The best order of 6 unequal ions in a linear harmonic trap

6 classical particles move on the x axis: 1 of kind A (charge q = 1, trap energy 0.5x² − 0.2x), 1 of kind B (charge q = 4, trap energy 2x² + 0.4x), 2 of kind C (charge q = 4, trap energy 2x² − 2x) and 2 of kind D (charge q = 4, trap energy 2x² − 0.8x). A pair at distance r adds qq′/r. Find the order in the ground state, and enclose its energy E₀.

Bounds, including the cost of other orders, are rounded outwards (lower ones down, upper ones up), and the closest rival's energy down and its slack up. Percentages come from the printed bounds.

In a fixed order each pair energy is convex in x′ − x, so it lies above its tangent at trial positions, a constant force qq′/r². The particles then decouple. With G the net force on one from the others and the linear term, minimizing kx²/2 − Gx, where k = q, gives E ≥ E_trial − Σ (kx − G)²/(2k) for that whole order. Take ABDDCC at −3.53, −2.3, −0.88, 0.42, 1.76, 3.23. For each later particle, a row gives the distance, the pair energy and the force on that particle.
A₁ | 1.23, 3.252, 2.644 | 2.65, 1.5094, 0.57 | 3.95, 1.0127, 0.256 | 5.29, 0.7561, 0.143 | 6.76, 0.5917, 0.088
B₂ | 1.42, 11.2676, 7.935 | 2.72, 5.8824, 2.163 | 4.06, 3.9409, 0.971 | 5.53, 2.8933, 0.523
D₃ | 1.3, 12.3077, 9.467 | 2.64, 6.0606, 2.296 | 4.11, 3.8929, 0.947
D₄ | 1.34, 11.9403, 8.911 | 2.81, 5.694, 2.026
C₅ | 1.47, 10.8844, 7.404
particle | G | kx | slack
A₁ | −3.501 | −3.53 | 0.00042
B₂ | −9.348 | −9.2 | 0.0027
D₃ | −3.405 | −3.52 | 0.0017
D₄ | 1.749 | 1.68 | 0.00060
C₅ | 6.917 | 7.04 | 0.0019
C₆ | 12.988 | 12.92 | 0.00058
The rows' pair energies sum to 7.1219 + 23.9842 + 22.2612 + 17.6343 + 10.8844, and the trap adds 35.9471. The minimum for ABDDCC is therefore in [117.8251, 117.8331].

trial for ABDDCC | lower | upper | gap/E₀
equal spacing 1.4 from −3.7, matched to the equilibrium | 116.2 | 118.2 | 1.7%
equilibrium rounded to 0.1 | 117.16 | 117.91 | 0.64%
equilibrium rounded to 0.01 | 117.8251 | 117.8331 | 0.0068%
equilibrium rounded to 0.001 | 117.832130 | 117.832177 | 4.0×10⁻⁵%

The closest rival, BADDCC, taken at −2.8, −1.78, −0.85, 0.44, 1.77, 3.24, has the unbalanced forces 0.019, −0.088, 0.13, −0.095, −0.025, 0.039, so it can't go below its energy less its slack, 118.193 − 0.008 = 118.185. Certifying all 180 orders at their equilibria, in interval arithmetic, took 0.3 s. The table has the lowest 14 and the highest two.
rank | order | spacings | E, at least
1 | ABDDCC | 1.22, 1.43, 1.30, 1.34, 1.48 | 117.832172
2 | BADDCC | 1.02, 0.94, 1.29, 1.33, 1.47 | 118.193
3 | BDDCCA | 1.51, 1.32, 1.32, 1.39, 1.21 | 118.248
4 | BDDACC | 1.51, 1.30, 0.86, 0.89, 1.46 | 118.501
5 | BDADCC | 1.49, 0.87, 0.86, 1.32, 1.47 | 118.532
6 | BDDCAC | 1.51, 1.31, 1.30, 0.91, 1.00 | 118.655
7 | ABDCDC | 1.22, 1.43, 1.31, 1.28, 1.49 | 119.40
8 | ADBDCC | 1.24, 1.36, 1.31, 1.34, 1.48 | 119.50
9 | BADCDC | 1.02, 0.94, 1.30, 1.27, 1.49 | 119.75
10 | BDCDCA | 1.52, 1.33, 1.26, 1.41, 1.21 | 119.79
11 | DBDCCA | 1.43, 1.33, 1.32, 1.39, 1.21 | 120.01
12 | BDACDC | 1.50, 0.88, 0.87, 1.26, 1.48 | 120.08
13 | BDCDAC | 1.51, 1.32, 1.25, 0.92, 1.00 | 120.18
14 | DBDACC | 1.42, 1.31, 0.87, 0.89, 1.46 | 120.25
179 | CCDADB | 1.40, 1.21, 0.81, 0.83, 1.36 | 135.98
180 | CCADDB | 1.39, 0.81, 0.81, 1.23, 1.37 | 136.01
The first equilibrium's energy is at most 117.832173. So 117.832172 ≤ E₀ ≤ 117.832173, and the ground state is ABDDCC. Any other order costs at least 0.36 more, about 0.31% of E₀.